The order of the low levels of Li₂⁴⁺ beside a charge −1 (equilateral triangle, R = 0.6 bohr)

Two electrons move in the continuum around fixed point charges: Li(1), Li(2) and X form an equilateral triangle of side R, where R = 0.6. In atomic units Ĥ = h₁ + h₂ + 1/r₁₂, with h = −∇²/2 − 3/r_Li(1) − 3/r_Li(2) + 1/r_X. Energies omit the Coulomb energy among the centres, −2·3/0.6 + 9/0.6 = 5. The point group is C2v, with Li(1) at (0, 0.30, −0.07), Li(2) at (0, −0.30, −0.07) and X at (0, 0, 0.45). Levels are numbered 1¹A₁, 2¹A₁, … in each sector. How much of their order can be proved?

Bounds are rounded outwards (lower ones down, upper ones up). Gaps come from the printed numbers.

The states of h below −0.64 are counted by the eigenvalues above 1 of its Birman–Schwinger kernel. Expanding that in 1950 Sturmians, with a bound on the rest, shows that eigenvalue number 31 is at most 0.945, so there are only 30: 13×a₁ + 7×b₂ + 7×b₁ + 3×a₂. Gaussian orbitals |i⟩ approximate those, and 3×b₂ + b₁ + a₂ + 3×a₁ more allow for correlation. Bounds on their residuals prove h ≥ Σ eᵢ|i⟩⟨i| − 0.64(1 − P), where P projects on all 38. These are the main ones used below, with their radius about the centre of |charge|, their mean inverse distance from each kind of centre (which shows where they sit) and their e:

orbital | √⟨r²⟩ | ⟨1/r_Li(1)⟩ | ⟨1/r_X⟩ | e
1a₁ | 0.518 | 2.66 | 1.61 | −8.742
1b₂ | 0.792 | 2.06 | 1.26 | −4.576
1b₁ | 1.19 | 1.08 | 0.95 | −2.935
2a₁ | 1.34 | 1.03 | 0.91 | −2.803
3a₁ | 1.5 | 0.88 | 0.90 | −2.477
2b₂ | 2.2 | 0.70 | 0.55 | −1.698

Without repulsion a configuration has its bare energy, the sum of its e. A state with an electron outside P is only known to lie above −8.742 − 0.64 = −9.382, a ceiling on every bound from these orbitals. Bazley's projection restores part of the repulsion: by Cauchy–Schwarz, 1/r₁₂ is at least the operator that is (Q r₁₂ Q)⁻¹ on a set Q of configurations and 0 elsewhere, so that replacement lowers every level. Here Q holds all 1444 products, and the true Ĥ in the same space gives upper bounds (36 s). Each gap is relative to the level's distance below the one-electron ion at −8.738.

level | leading configuration (uncertified) | its bare energy | lower | upper | gap
1¹A₁ | (1a₁)² 98% | −8.742 − 8.742 = −17.484 | −15.680 | −15.539 | 2.1%
1³B₂ | 1a₁ 1b₂ 99% | −8.742 − 4.576 = −13.318 | −12.182 | −12.153 | 0.85%
1¹B₂ | 1a₁ 1b₂ 94% | −8.742 − 4.576 = −13.318 | −11.655 | −11.519 | 4.9%
1³B₁ | 1a₁ 1b₁ 97% | −8.742 − 2.935 = −11.677 | −10.778 | −10.752 | 1.3%
1³A₁ | 1a₁ 2a₁ 90% | −8.742 − 2.803 = −11.545 | −10.717 | −10.692 | 1.3%
1¹B₁ | 1a₁ 1b₁ 93% | −8.742 − 2.935 = −11.677 | −10.677 | −10.618 | 3.1%
2¹A₁ | 1a₁ 2a₁ 87% | −8.742 − 2.803 = −11.545 | −10.623 | −10.569 | 2.9%
2³A₁ | 1a₁ 3a₁ 90% | −8.742 − 2.477 = −11.219 | −10.495 | −10.474 | 1.2%
3¹A₁ | 1a₁ 3a₁ 87% | −8.742 − 2.477 = −11.219 | −10.428 | −10.384 | 2.7%
2³B₂ | 1a₁ 2b₂ 94% | −8.742 − 1.698 = −10.440 | −9.911 | −9.889 | 1.9%
2¹B₂ | 1a₁ 2b₂ 84% | −8.742 − 1.698 = −10.440 | −9.857 | −9.807 | 4.7%

The same calculation puts every other level at −9.680 or above, so exactly 6·1 + 5·3 = 21 states lie lower, counting each level's spin and spatial degeneracy. The proved order is 1¹A₁ < 1³B₂ < 1¹B₂ < 1³B₁ < 1³A₁ < {1¹B₁, 2¹A₁} < 2³A₁ < 3¹A₁ < 2³B₂ < 2¹B₂, with overlapping enclosures in braces. Repulsion puts 1³A₁ below 1¹B₁, although 1a₁ 2a₁ starts 0.132 above 1a₁ 1b₁.

Separate Temple–Lehmann bounds with correlated Gaussians narrow 1¹A₁ to [−15.5476934, −15.5476822], 1³B₂ to [−12.1559715, −12.1559172], 1¹B₂ to [−11.537661, −11.537549], 2¹A₁ to [−10.5813, −10.5794] and 3¹A₁ to [−10.3957, −10.3934]. That sharpens the order to 1¹A₁ < 1³B₂ < 1¹B₂ < 1³B₁ < 1³A₁ < 1¹B₁ < 2¹A₁ < 2³A₁ < 3¹A₁ < 2³B₂ < 2¹B₂.

Where one configuration makes up at least half of both a triplet and a singlet of the same symmetry, the best of these enclosures test Hund's rule. The means are those of the pure configuration in each spin:

configuration | levels | ⟨r₁₂⟩ | ⟨1/r₁₂⟩ | singlet − triplet | lower level
1a₁ 1b₂ | 1³B₂, 1¹B₂ | 0.982, 0.709 | 1.19, 1.97 | [0.6182562, 0.6184225] | triplet
1a₁ 1b₁ | 1³B₁, 1¹B₁ | 1.23, 1.12 | 0.968, 1.17 | [0.075, 0.160] | triplet
1a₁ 2a₁ | 1³A₁, 2¹A₁ | 1.31, 1.23 | 0.908, 1.09 | [0.1107, 0.1376] | triplet
1a₁ 3a₁ | 2³A₁, 3¹A₁ | 1.55, 1.51 | 0.762, 0.895 | [0.0783, 0.1016] | triplet
1a₁ 2b₂ | 2³B₂, 2¹B₂ | 2.12, 2.10 | 0.578, 0.665 | [0.032, 0.104] | triplet